Ground-state bootstrap of a triangle of quartic oscillators

On the whole of ℝ³, with ħ = 1, H = 0.5p_x² + 0.5p_y² + 0.25p_z² + V and
  V = 0.5(x² + y² + z²) + 0.1(x⁴ + y⁴ + z⁴) + 0.5[(x − y)² + (x − z)² + (y − z)²].
Bound the ground energy E₀ on both sides.

Bounds, including derived ones, are rounded outwards (lower ones down, upper ones up). Widths and growth factors come from the printed numbers, and keep two significant digits.

Expanded, V = 0.1x⁴ + 0.1y⁴ + 0.1z⁴ + 1.5x² − xy − xz + 1.5y² − yz + 1.5z². The ground state is invariant under (x, y, z) → (−x, −y, −z) and (x, y) → (y, x). The partial derivatives of V are
  V_x = 0.4x³ + 3x − y − z
  V_y = 0.4y³ − x + 3y − z
  V_z = 0.4z³ − x − y + 3z
Stationarity, ⟨[H, O]⟩ = 0, gives
  O = xp_x: ⟨p_x²⟩ = 0.4⟨x⁴⟩ + 3⟨x²⟩ − ⟨xy⟩ − ⟨xz⟩
  O = zp_z: ⟨p_z²⟩ = 0.8⟨z⁴⟩ − 2⟨xz⟩ − 2⟨yz⟩ + 6⟨z²⟩
  O = 0.5xp_z − zp_x: −0.4⟨x³z⟩ + 0.2⟨xz³⟩ − 0.5⟨x²⟩ − 0.5⟨xy⟩ − 1.5⟨xz⟩ + ⟨yz⟩ + ⟨z²⟩ = 0
  O = 0.5yp_z − zp_y: −0.4⟨y³z⟩ + 0.2⟨yz³⟩ − 0.5⟨xy⟩ + ⟨xz⟩ − 0.5⟨y²⟩ − 1.5⟨yz⟩ + ⟨z²⟩ = 0
So E₀ = ⟨ε⟩, with ε = 0.3x⁴ + 0.3y⁴ + 0.3z⁴ + 3x² − 2xy − 2xz + 3y² − 2yz + 3z².

Every state has ⟨O†O⟩ ≥ 0, and the ground state also has ⟨O†[H, O]⟩ ≥ 0, as O cannot lower its energy. For O = ∂_x + W, with a polynomial W, these are ⟨P⟩ ≥ 0 and ⟨N⟩ ≥ 0, where
  P = xV_x + W² − W_x, N = ½V_xx − 2WV_x + 0.5W_x² + 0.5W_y² + 0.25W_z², and likewise in the other variables, with their own ⟨p²⟩ from above as the first term of P.

From below:
  O = ∂_x + 1.7x − 0.31y − 0.39z: P₁ = 0.4x⁴ + 5.89x² − 2.054xy − 2.326xz + 0.0961y² + 0.2418yz + 0.1521z² − 1.7
  O = ∂_y − 0.31x + 1.7y − 0.39z: P₂ = 0.4y⁴ + 0.0961x² − 2.054xy + 0.2418xz + 5.89y² − 2.326yz + 0.1521z² − 1.7
  O = ∂_z − 0.39x − 0.39y + 2.4z: P₃ = 0.8z⁴ + 0.1521x² + 0.3042xy − 3.872xz + 0.1521y² − 3.872yz + 11.76z² − 2.4
  ε − 0.505P₁ − 0.505P₂ − 0.245P₃ = 0.098x⁴ + 0.098y⁴ + 0.104z⁴ − 0.060245x² + 0.000011xy + 0.001161xz − 0.060245y² + 0.001161yz − 0.034821z² + 2.305
This equals 2.281 + vᵀGv, where the positive pivots of G's Gaussian elimination show that it is a sum of squares:
  v = (z², yz, y², xz, xy, x², 1), G = [0.104, 0, −0.002, 0, 0, −0.002, −0.0174105; 0, 0.004, 0, 0, 0.00088, −0.0009, 0.0005805; −0.002, 0, 0.098, −0.00088, 0, −0.001, −0.0301225; 0, 0, −0.00088, 0.004, 0.0009, 0, 0.0005805; 0, 0.00088, 0, 0.0009, 0.002, 0, 0.0000055; −0.002, −0.0009, −0.001, 0, 0, 0.098, −0.0301225; −0.0174105, 0.0005805, −0.0301225, 0.0005805, 0.0000055, −0.0301225, 0.024], pivots ≈ 0.10, 0.0040, 0.098, 0.0040, 0.0016, 0.098, 0.0019
Hence E₀ ≥ 2.281.

Give weight 1 to x, y and z and weight 2 to each momentum. Both conditions, for all O up to a total weight, and stationarity, for products of two such O, form a semidefinite program in the moments. Its least and greatest ⟨H⟩ bound E₀, and its duals are checked exactly. The width between the bounds is relative to the zero-point energy, E₀ − min V ≈ 2.33.

constraints | free moments | lower | upper | width | seconds
⟨V⟩ with position moments only | 13 | 0 | none | — | 0.03
weight 2, without ⟨O†[H, O]⟩ ≥ 0 | 12 | 2.284 | none | — | 0.04
weight 2 (13 operators) | 12 | 2.284 | 2.389 | 0.045 | 0.07
weight 3 (32 operators) | 32 | 2.332126 | 2.33309 | 4.1×10⁻⁴ | 0.2
weight 4 (71 operators) | 65 | 2.33215213 | 2.33215285 | 3.1×10⁻⁷ | 1

Trial states give E₀ ≤ 2.404 (Hartree product) and E₀ ≤ 2.33215217 (24 oscillator states a variable). The bootstrap's upper bound passes the first at weight 2.

With constraints left out at weight 3, each bound's distance from the opposite end of the best interval, [2.33215213, 2.33215217], grows by the factor in brackets:

restriction | lower | upper
momenta appear in no product | 2.33188 (×10) | 2.363 (×33)
no O above weight 2 mixes three variables | 2.332125 (×1.0) | 2.33309 (×1.0)
⟨O†O⟩ only to weight 2 | 2.287 (×1700) | 2.389 (×61)
no O of weight 3 acts on x or y | 2.294 (×1500) | 2.374 (×45)
no O of weight 3 acts on z | 2.322 (×390) | 2.344 (×13)

The same constraints bound other means. The further columns are uncertified.

mean of | certified at weight 3 | a loose optimum at weight 2, without ⟨O†[H, O]⟩ ≥ 0 | Hartree product state
x² | [0.30076, 0.30138] | 0.3183 | 0.27
z² | [0.22074, 0.22113] | 0.23 | 0.20
xy | [0.06129, 0.06176] | 0.072 | 0 within 10⁻⁴
yz | [0.05448, 0.05486] | 0.064 | 0 within 10⁻⁴
x⁴ | [0.2666, 0.2715] | 0.1013 | 0.22
p_x² | [0.89427, 0.89502] | 0.86 | 0.91

The loose optimum has ⟨x⁴⟩/⟨x²⟩² = 1.00, as if |x| took a single value, while the true ratio is in [2.935, 3.002]. O = 0.36x + 0.36y + z − 0.01x³ − 0.01x²z − 0.01y³ − 0.01y²z has zero mean, ⟨O[H, O]⟩ ≤ 0.3697 and ⟨O²⟩ ≥ 0.3825, so E₁ − E₀ ≤ 0.967 (diagonalization gives 0.963). The harmonic approximation min V + ½Σω, with min V ≈ 0 and ω ≈ 0.848, 1.668, 2, gives 2.258, which is provably too low.